Building the Kantorovich potential of three electrons on 10 sites of a square lattice

A finite lattice model has three electrons, at most one per site. The sites are A (1,0), B (2,0), C (1,1), D (2,1), E (0,2), F (1,2), G (2,2), H (1,3), J (2,3), K (1,4):

    A B
    C D
  E F G
    H J
    K

The gate-screened pair energy 120(1/r − 1/√(r² + 36)) is rounded to w = 100, 65, 41, 35, 24, 22, 20, 13, 13 at squared distances r² = 1, 2, 4, 5, 8, 9, 10, 16, 17. The mean occupations are ρ = A 0.1, B 0.1, C 0.2, D 0.2, E 0.3, F 0.4, G 0.3, H 0.7, J 0.4, K 0.3. A plan is a mixture of configurations (lists of occupied sites) with these means, and V is the least mean repulsion of any plan. No quantum state with these occupations has less.

The pair energies are
    B   C   D  E   F   G   H   J   K
A 100 100  65 35  41  35  22  20  13
B      65 100 24  35  41  20  22  13
C         100 65 100  65  41  35  22
D             35  65 100  35  41  20
E                100  41  65  35  35
F                    100 100  65  41
G                         65 100  35
H                            100 100
J                                 65

Given any potential u on the sites, call a configuration's repulsion minus its sum of u its net energy. If c is the lowest of the 120 net energies, averaging gives V ≥ c + Σ u_i ρ_i. Start from u = 0. The lowest configuration is BEK, so V ≥ c = 24 + 13 + 35 = 72.

If every lowest configuration has at most k electrons in a set S, but ρ(S) > k, raising u on S by δ gains δ(ρ(S) − k), until a fuller configuration ties. Each step scans many sets for an S with a large gain. It lists the configurations that are lowest, then one that ties with them soonest and its present net energy.
1. S = CEFGH has ρ = 1.9 but gets 1 from BEK. BEG has 2 there, at 106, so δ = 34. Now u = (0, 0, 34, 0, 34, 34, 34, 34, 0, 0), c = 38, V ≥ 102.6.
2. S = HJK has ρ = 1.4 but gets at most 1 from BEG, BEK. CJK has 2 there, at 122 − 34 = 88, so δ = 50. Now u = (0, 0, 34, 0, 34, 34, 34, 84, 50, 50), c = −12, V ≥ 122.6.
3. S = DFGHJ has ρ = 2 but gets at most 1 from BEK, CJK. AGH has 2 there, at 122 − 34 − 84 = 4, so δ = 16. Now u = (0, 0, 34, 16, 34, 50, 50, 100, 66, 50), c = −28, V ≥ 138.6.
4. S = DF has ρ = 0.6 but gets none from AGH, CJK. DEH has 1 there, at 135 − 16 − 34 − 100 = −15, so δ = 13. Now u = (0, 0, 34, 29, 34, 63, 50, 100, 66, 50), c = −28, V ≥ 146.4.
5. S = DFGJ has ρ = 1.3 but gets 1 from AGH, CJK, DEH. DHJ has 2 there, at 176 − 29 − 100 − 66 = −19, so δ = 9. Now u = (0, 0, 34, 38, 34, 72, 59, 100, 75, 50), c = −37, V ≥ 149.1.
6. S = FH has ρ = 1.1 but gets at most 1 from AGH, CJK, DEH, DHJ, DJK. BFH has 2 there, at 155 − 72 − 100 = −17, so δ = 20. Now u = (0, 0, 34, 38, 34, 92, 59, 120, 75, 50), c = −57, V ≥ 151.1.
7. S = EFGJ has ρ = 1.4 but gets 1 from AGH, BFH, DEH, DHJ. FJK has 2 there, at 171 − 92 − 75 − 50 = −46, so δ = 11. Now u = (0, 0, 34, 38, 45, 103, 70, 120, 86, 50), c = −68, V ≥ 155.5.
8. S = CEFGHJ has ρ = 2.3 but gets 2 from AGH, BFH, DEH, DHJ, FJK. CHJ has 3 there, at 176 − 34 − 120 − 86 = −64, so δ = 4. Now u = (0, 0, 38, 38, 49, 107, 74, 124, 90, 50), c = −76, V ≥ 156.7.
9. S = CDFG has ρ = 1.1 but gets 1 from AGH, BFH, CHJ, DEH, DHJ, EGH, FJK. DFH has 2 there, at 200 − 38 − 107 − 124 = −69, so δ = 7. Now u = (0, 0, 45, 45, 49, 114, 81, 124, 90, 50), c = −83, V ≥ 157.4.

The lowest configurations can now be mixed into ρ, and such a plan attains the bound:
probability | configuration | repulsion | sum of u
0.2 | CHJ | 41 + 35 + 100 = 176 | 259
0.2 | EGH | 41 + 65 + 65 = 171 | 254
0.2 | FJK | 65 + 41 + 65 = 171 | 254
0.1 | AGH | 35 + 22 + 65 = 122 | 205
0.1 | BFH | 35 + 20 + 100 = 155 | 238
0.1 | DEH | 35 + 35 + 65 = 135 | 218
0.1 | DFK | 65 + 20 + 41 = 126 | 209
Hence V = 0.2·176 + 0.2·171 + 0.2·171 + 0.1·122 + 0.1·155 + 0.1·135 + 0.1·126 = 157.4, which is 92.64 below the mean field, Σ_{i<j} w_ij ρ_i ρ_j = 250.04. Relative to that 92.64, the gap was 92% initially, 38% after step 2, 9.0% after step 5, 2.1% after step 7 and 0.76% after step 8.

Other starting points would have given:
trial potential | u, rounded | lowest | V ≥ | gap
the Hartree potential Σ_{j≠i} w_ij ρ_j | 108, 103, 165, 150, 148, 209, 189, 168, 175, 144 | DFK | 122.6 | 38%
the Fermi–Amaldi potential, 2/3 of Σ_{j≠i} w_ij ρ_j | 72, 69, 110, 100, 99, 139, 126, 112, 117, 96 | BFK | 118.2 | 42%
the potential of ρ less the one unit of charge nearest the site (its own first) | 48, 44, 88, 77, 89, 149, 119, 138, 115, 74 | AFJ, BFJ | 143 | 16%